Chiral two-photon Rabi model: lowest level of a sector

A doublet (σz = ±1, σ₊ = σ₋† = |↑⟩⟨↓|) couples to untruncated oscillators a and b. In units of a's quantum,
H = a†a + b†b + 0.25σz + 0.6(a²σ₊ + a†²σ₋) + 0.6(b†²σ₊ + b²σ₋).
Enclose the lowest energy E among the states that H connects to |0,0,↓⟩ (no quanta in a, none in b).

Bounds are rounded outwards (lower ones down, upper ones up). Gaps, misses and percentage errors come from the printed numbers.

a²σ₊ annihilates |0,0,↓⟩, and b†²σ₊ and a†²σ₋ alternately generate |0,0,↓⟩, |0,2,↑⟩, |2,2,↓⟩, |2,4,↑⟩, |4,4,↓⟩, …. In this chain d(n) = ⟨n|H|n⟩ and β(n) = ⟨n−1|H|n⟩², counting sites from 0.
|2j,2j,↓⟩: d(2j) = 2j + 2j − 0.25 = 4j − 0.25, β(2j) = 0.36(2j)(2j−1).
|2j,2j+2,↑⟩: d(2j+1) = 2j + (2j+2) + 0.25 = 4j + 2.25, β(2j+1) = 0.36(2j+2)(2j+1).
Thus d = −0.25, 2.25, 3.75, 6.25, 7.75, 10.25, 11.75, 14.25, … and β = 0, 0.72, 0.72, 4.32, 4.32, 10.8, 10.8, 20.16, ….

For any weight q > 0, a link can lower the energy by at most qψ(n)² + (β/q)ψ(n−1)², by a completed square. So H ≥ diag R, with R(n) = d(n) − q(n) − β(n+1)/q(n+1) and q(0) = 0. The weights q(2j) = 1.25(2j) and q(2j+1) = 1.25(2j+2) give
R(2j) = 4j − 0.25 − 1.25(2j) − 0.288(2j+1) = 0.924j − 0.538,
R(2j+1) = 4j + 2.25 − 1.25(2j+2) − 0.288(2j+1) = 0.924j − 0.538.
So R = −0.538, −0.538, 0.386, 0.386, 1.31, … and E ≥ R(0) = −0.538.

Now keep sites 0 to 4 exact. For the tail, q(2j) = 1.5(2j) and q(2j+1) = 1.5(2j+2) give
R(2j) = 4j − 0.25 − 1.5(2j) − 0.24(2j+1) = 0.52j − 0.49,
R(2j+1) = 4j + 2.25 − 1.5(2j+2) − 0.24(2j+1) = 0.52j − 0.99.
Beyond site 4, R(n) ≥ R(5) = 0.05 ≥ x = −0.5294, so there the pivots of H − x, eliminated inwards by p(n) = d(n) − x − β(n+1)/p(n+1), are at least q(n). From q(5) = 9, rounding down:
p(4): 8.2794 − 10.8/9 → 7.0794
p(3): 6.7794 − 4.32/7.0794 → 6.1691
p(2): 4.2794 − 4.32/6.1691 → 3.5791
p(1): 2.7794 − 0.72/3.5791 → 2.5782
p(0): 0.2794 − 0.72/2.5782 → 0.0001
All are positive, so E ≥ −0.5294. The state ψ = (200, −66, 16, −5, 1) has Σψ² = 44638 and Σdψ² = −10000 + 9801 + 960 + 156.25 + 7.75 = 925, and the links subtract 2(13200√0.72 + 1056√0.72 + 80√4.32 + 5√4.32) ≥ 24546.5, so ⟨H⟩ ≤ (925 − 24546.5)/44638 ≤ −0.5291.

The coupling lowers the level by S = d(0) − E ≈ 0.279. Each row is a separate certificate, whose pivots keep more digits than the worked ones.
last site kept | lower (pivots) | upper (chain cut there) | gap/S | time
1 | −0.534 | −0.510 | 0.086 | 4 ms
2 | −0.5294 | −0.5261 | 0.012 | 3 ms
3 | −0.52935 | −0.52893 | 0.0015 | 4 ms
4 | −0.529276 | −0.529221 | 2.0e-4 | 5 ms
6 | −0.52927031 | −0.52926949 | 2.9e-6 | 3 ms
7 | −0.529270223 | −0.529270127 | 3.4e-7 | 4 ms

The bound −0.538 misses by 3.1% of S, of which 66% is ⟨R⟩ − R(0) and 34% the dropped squares. Uncertified, ⟨a†a⟩ ≈ 0.0124, ⟨b†b⟩ ≈ 0.208 and ⟨σz⟩ ≈ −0.804.

Second-order perturbation theory about site 0 gives −0.25 − 0.72/2.5 ≈ −0.5380, which is too low by 3.1% of S. Fourth order adds (0.72/2.5²)(0.72/2.5 − 0.72/4) ≈ 0.0124, and the sum, −0.5256, is too high by 1.3% of S.

With the couplings scaled by λ, new round weights, and the miss and S taken from each row's upper bound:
λ | bound from the least R | E | its miss/S
0.25 | −0.2680000 | [−0.2679524, −0.2679523] | 0.27%
0.5 | −0.322000 | [−0.321283, −0.321282] | 1.0%
1.5 | −0.8980 | [−0.8823, −0.8822] | 2.5%